Building Bazley's bound for ¹Σg⁺, ³Σu⁺ and ¹Σu⁺ in two electrons on three charges 3/4 (line, R = 4 bohr)

Two electrons move in the continuum around fixed point charges: X(1), X(2) and X(3) lie on a line in that order, with spacing R, where R = 4. In atomic units Ĥ = h₁ + h₂ + 1/r₁₂, with h = −∇²/2 − (3/4)/r_X(1) − (3/4)/r_X(2) − (3/4)/r_X(3). Energies omit the Coulomb energy among the centres, 2·(9/16)/4 + (9/16)/8 = 0.3515625. The point group is D∞h, of whose rotations about the z axis only multiples of 45° are used to sort the states. In each of the sectors ¹Σg⁺ (totally symmetric), ³Σu⁺ (transforming like z) and ¹Σu⁺, the levels are E₀ ≤ E₁ ≤ …, with each multiplet counted once. Which configurations carry the lower bound on E₀?

Bounds are rounded outwards (lower ones down, upper ones up), and M's diagonal is rounded up with a margin. Gaps and percentages come from the printed numbers.

The states of h below −0.116 are counted by the eigenvalues above 1 of its Birman–Schwinger kernel. Expanding that in 1518 Sturmians, with a bound on the rest, shows that eigenvalue number 32 is at most 0.979, so there are only 31: 6×σg + 5×σu + 4×πu + 2×πg + 2×δg + δu + φu. Gaussian orbitals |i⟩ approximate those, and πg + πu + σg + σu more, marked °, allow for correlation. Bounds on their residuals prove h ≥ Σ eᵢ|i⟩⟨i| − 0.116(1 − P), where P projects on all 37. These are the main ones used below, with their radius about the centre of charge, their mean inverse distance from each kind of centre (which shows where they sit) and their e:

orbital | √⟨r²⟩ | ⟨1/r_X(1)⟩ | ⟨1/r_X(2)⟩ | e
1σg | 2.61 | 0.30 | 0.67 | −0.6735
1σu | 4.20 | 0.45 | 0.27 | −0.5634
2σg | 4.21 | 0.43 | 0.42 | −0.4888
1πu | 4.42 | 0.21 | 0.29 | −0.3472
3σg | 5.9 | 0.18 | 0.24 | −0.2788
1πg | 5.9 | 0.21 | 0.20 | −0.2611
2σu | 6.9 | 0.21 | 0.22 | −0.2441
3σu | 6.7 | 0.23 | 0.19 | −0.2111
2πu | 8.4 | 0.14 | 0.18 | −0.1929
4σu | 12 | 0.12 | 0.12 | −0.1390
5πu° | 7.4 | 0.19 | 0.35 | −0.0542
6σu° | 7.6 | 0.35 | 0.30 | −0.0462

Without repulsion a configuration has its bare energy, the sum of its e. A state with an electron outside P is only known to lie above −0.6735 − 0.116 = −0.7895, a ceiling on every bound from these orbitals. Bazley's projection restores part of the repulsion: by Cauchy–Schwarz, 1/r₁₂ is at least the operator that is (Q r₁₂ Q)⁻¹ on a set Q of configurations and 0 elsewhere, so that replacement lowers every level. A bound is set either by an eigenvalue of the matrix inside Q or by something left outside. Q starts from the lowest configuration. Each later step adds the lowest one outside if that holds the bound down, and otherwise the one that gains most at that step. The first few give a certificate: with their bare energies D on a diagonal and a rounded matrix M ≥ Q r₁₂ Q, completing squares in D + M⁻¹ − x leaves as many negative ones as there are eigenvalues below x. That is done with the exact M⁻¹ and shown rounded, without terms under 0.0005, and rounding M and x can leave it a little below the table's row for the same configurations. The conclusions use each table's last row, and not these short certificates.

¹Σg⁺ has 7·8/2 (σg⊗σg) + 6·7/2 (σu⊗σu) + 5·6/2 (πu⊗πu) + 3·4/2 (πg⊗πg) + 2·3/2 (δg⊗δg) + 1·2/2 (δu⊗δu) + 1·2/2 (φu⊗φu) = 75 configurations. From above, 256 correlated Gaussians give −1.0617, which leaves 0.2853 to recover from bare (1σg)².

added to Q | its bare energy | bound set by | E₀ ≥ | recovered
(1σg)² | −0.6735 − 0.6735 = −1.3470 | 1σg 2σg | −1.1623 | 64.7%
1σg 2σg | −0.6735 − 0.4888 = −1.1623 | (1σu)² | −1.1268 | 77.2%
(1σu)² | −0.5634 − 0.5634 = −1.1268 | Q's matrix | −1.0685 | 97.6%
1σg 3σg | −0.6735 − 0.2788 = −0.9523 | Q's matrix | −1.0676 | 97.9%
(1πu)² | −0.3472 − 0.3472 = −0.6944 | Q's matrix | −1.0668 | 98.2%
1πu 5πu° | −0.3472 − 0.0542 = −0.4014 | Q's matrix | −1.0666 | 98.3%
1πu 2πu | −0.3472 − 0.1929 = −0.5401 | Q's matrix | −1.0663 | 98.4%
all 75 |  | Q's matrix | −1.0649 | 98.9%

For the first four, with x = −1.069:

rows of M | rows of M⁻¹, to four decimals | diagonal of D + M⁻¹ − x
3.31  −1.07  0.83  −0.53 | 0.3382  0.0727  −0.0307  0.0303 | 0.0602
−1.07  4.25  −1.72  0.00 | 0.0727  0.2875  0.0837  0.0047 | 0.1942
0.83  −1.72  5.18  0.12 | −0.0307  0.0837  0.2259  −0.0072 | 0.1681
−0.53  0.00  0.12  6.04 | 0.0303  0.0047  −0.0072  0.1684 | 0.2851

The quadratic form is about 0.285(v₄ + 0.106v₁ + 0.017v₂ − 0.025v₃)² + 0.194(v₂ + 0.372v₁ + 0.432v₃)² + 0.132(v₃ − 0.464v₁)² + 0.0017v₁². Outside Q nothing is below (2σg)² at −0.9776, so E₀ ≥ −1.069, against the table's −1.0676. Ignoring everything outside Q, (1σg)² alone, with its own ⟨r₁₂⟩, would give the false −1.3470 + 1/3.304 ≈ −1.044. Using only M's diagonal would give −1.045, which is 0.0167 above the upper bound.

³Σu⁺ has 7·6 (σg⊗σu) + 5·3 (πu⊗πg) + 2·1 (δg⊗δu) = 59 configurations. From above, 256 correlated Gaussians give −1.0466, which leaves 0.1903 to recover from bare 1σg 1σu.

added to Q | its bare energy | bound set by | E₀ ≥ | recovered
1σg 1σu | −0.6735 − 0.5634 = −1.2369 | 1σu 2σg | −1.0522 | 97.1%
1σu 2σg | −0.5634 − 0.4888 = −1.0522 | Q's matrix | −1.0512 | 97.6%
1σg 2σu | −0.6735 − 0.2441 = −0.9176 | Q's matrix | −1.0501 | 98.2%
2σg 2σu | −0.4888 − 0.2441 = −0.7329 | Q's matrix | −1.0498 | 98.3%
1πu 1πg | −0.3472 − 0.2611 = −0.6083 | Q's matrix | −1.0496 | 98.4%
1σg 4σu | −0.6735 − 0.1390 = −0.8125 | Q's matrix | −1.0494 | 98.5%
2σg 6σu° | −0.4888 − 0.0462 = −0.5350 | Q's matrix | −1.0493 | 98.6%
all 59 |  | Q's matrix | −1.0484 | 99.1%

For the first three, with x = −1.051:

rows of M | rows of M⁻¹, to four decimals | diagonal of D + M⁻¹ − x
5.39  −1.58  −0.71 | 0.2008  0.0440  0.0184 | 0.0149
−1.58  7.05  0.40 | 0.0440  0.1519  −0.0043 | 0.1507
−0.71  0.40  6.81 | 0.0184  −0.0043  0.1490 | 0.2824

The quadratic form is about 0.282(v₃ + 0.065v₁ − 0.015v₂)² + 0.151(v₂ + 0.294v₁)² + 0.0007v₁². Outside Q nothing is below 1σg 3σu at −0.8846, so E₀ ≥ −1.051, against the table's −1.0501.

¹Σu⁺ has 7·6 (σg⊗σu) + 5·3 (πu⊗πg) + 2·1 (δg⊗δu) = 59 configurations. From above, 256 correlated Gaussians give −0.9612, which leaves 0.2757 to recover from bare 1σg 1σu.

added to Q | its bare energy | bound set by | E₀ ≥ | recovered
1σg 1σu | −0.6735 − 0.5634 = −1.2369 | 1σu 2σg | −1.0522 | 67.0%
1σu 2σg | −0.5634 − 0.4888 = −1.0522 | Q's matrix | −0.9736 | 95.5%
1σg 2σu | −0.6735 − 0.2441 = −0.9176 | Q's matrix | −0.9708 | 96.5%
1πu 1πg | −0.3472 − 0.2611 = −0.6083 | Q's matrix | −0.9700 | 96.8%
1σg 4σu | −0.6735 − 0.1390 = −0.8125 | Q's matrix | −0.9693 | 97.1%
1σg 6σu° | −0.6735 − 0.0462 = −0.7197 | Q's matrix | −0.9687 | 97.3%
1σu 3σg | −0.5634 − 0.2788 = −0.8422 | Q's matrix | −0.9681 | 97.5%
all 59 |  | Q's matrix | −0.9660 | 98.3%

For the first three, with x = −0.972:

rows of M | rows of M⁻¹, to four decimals | diagonal of D + M⁻¹ − x
3.73  −0.85  −0.98 | 0.2928  0.0670  0.0360 | 0.0279
−0.85  3.35  0.68 | 0.0670  0.3201  −0.0227 | 0.2399
−0.98  0.68  6.70 | 0.0360  −0.0227  0.1568 | 0.2112

The quadratic form is about 0.240(v₂ + 0.279v₁ − 0.095v₃)² + 0.209(v₃ + 0.203v₁)² + 0.0006v₁². Outside Q nothing is below 1σg 3σu at −0.8846, so E₀ ≥ −0.972, against the table's −0.9708.

Taking out of the full Q every configuration with an orbital of one symmetry lowers the bounds by:

orbitals | ¹Σg⁺ | ³Σu⁺ | ¹Σu⁺
σg | 0.2821 (to bare (1σg)²) | 0.1885 (to bare 1σg 1σu) | 0.2709 (to bare 1σg 1σu)
σu | 0.0619 (to bare (1σu)²) | 0.1885 (to bare 1σg 1σu) | 0.2709 (to bare 1σg 1σu)
πu | 0.0020 | 0.0006 | 0.0024
πg | 0.0001 | 0.0006 | 0.0024
δg | under 0.0001 | under 0.0001 | under 0.0001
δu | under 0.0001 | under 0.0001 | under 0.0001
φu | under 0.0001 | unused | unused

The full bounds took 27 s. In the vector that attains each (uncertified), the slack comes from the projected repulsion and from replacing h by e. Those two parts reach from the unrounded bound up to that vector's own true energy, and so need not add up to the gap to the Gaussians' upper bound. That gap is also given relative to the ionization energy (the ion's ground energy, from a separate trial function, less this level's upper bound: −0.673 + 1.061 = 0.388 for ¹Σg⁺, −0.673 + 1.046 = 0.373 for ³Σu⁺, −0.673 + 0.961 = 0.288 for ¹Σu⁺).

sector | leading weights | true − projected repulsion | ⟨h₁ + h₂⟩ − bare | gap
¹Σg⁺ | (1σg)² 0.610, 1σg 2σg 0.228, (1σu)² 0.154 | 0.2069 − 0.2025 = 0.0044 | 0.0006 | 0.0032 (0.82%)
³Σu⁺ | 1σg 1σu 0.901, 1σu 2σg 0.091, 1σg 2σu 0.0055 | 0.1708 − 0.1691 = 0.0017 | 0.0005 | 0.0018 (0.48%)
¹Σu⁺ | 1σg 1σu 0.860, 1σu 2σg 0.081, 1σg 2σu 0.048 | 0.2437 − 0.2359 = 0.0078 | 0.0007 | 0.0048 (1.7%)